Sums of squares for a spin-½ chain with XXZ and XX terms

Each site n ∈ ℤ has a spin ½, with Pauli matrices Xₙ, Yₙ, Zₙ, and

H = Σₙ [XₙXₙ₊₁Zₙ₊₂ + 1.5 XₙXₙ₊₁].

Bound the ground-state energy per site, e, by writing H as a constant plus squares.

Bounds are rounded outwards (lower ones down, upper ones up), but values after ≈ are rounded to the nearest. Gaps come from the printed numbers.

Term by term, e ≥ −2.5. Anticommuting terms do better, with a term shared among its translates where that helps: (0.5X₁X₂Z₃ + 0.5X₂X₃Z₄ + 1.5X₃X₄)² = 2.75, so e ≥ −√2.75 ≥ −1.659.

A square A†A has a nonnegative mean, and a Pauli string's lies in [−1, 1]. Write ≃ for equality once summed over translates.
A = 10 + 9X₃X₄ + 3X₁X₂Z₃ + 3X₂X₃Z₄ has A†A = 199 + 180X₃X₄ + 60X₁X₂Z₃ + 60X₂X₃Z₄ ≃ 199 + 180X₁X₂ + 120X₁X₂Z₃.
The summand of H is then ≃ (1/120) A†A − 199/120, so e ≥ −199/120 ≈ −1.6583. That does no better than the anticommuting sets.

Matrix-product states of bond dimension χ give e ≤ −1.6468 (χ = 2) and −1.648604 (χ = 4 to 32). The best product state found has −1.641056, which puts the correlation energy at about 0.007548. Gaps to −1.648604 below are fractions of that.

A semidefinite program finds the best squares built from all strings, of limited length, in a window of sites, with leftover terms of H bounded by their size:

most factors | most sites spanned | window | strings | e ≥ | gap | time
1 | 1 | 4 | 13 | −2.5 | 113× | 0.01 s
1 | 1 | 12 | 37 | −2.5 | 113× | 0.02 s
2 | 2 | 4 | 40 | −1.663 | 191% | 0.02 s
2 | 2 | 10 | 112 | −1.65551 | 91% | 0.09 s
2 | 3 | 6 | 100 | −1.64919 | 7.8% | 0.08 s
3 | 3 | 4 | 112 | −1.65832 | 129% | 0.05 s
3 | 3 | 6 | 208 | −1.64874 | 1.8% | 0.5 s
2 | 3 | 10 | 184 | −1.64905 | 5.9% | 0.4 s
3 | 3 | 8 | 304 | −1.648637 | 0.44% | 3 s
3 | 4 | 6 | 397 | −1.648692 | 1.2% | 3 s

So −1.648637 ≤ e ≤ −1.648604. The lower bound comes from the row (3, 3, 8), by a separate certificate that is not printed.

uncertified mean | best row's optimum | trial state
XₙXₙ₊₁Zₙ₊₂ | −0.269 | −0.269
XₙXₙ₊₁ | −0.920 | −0.920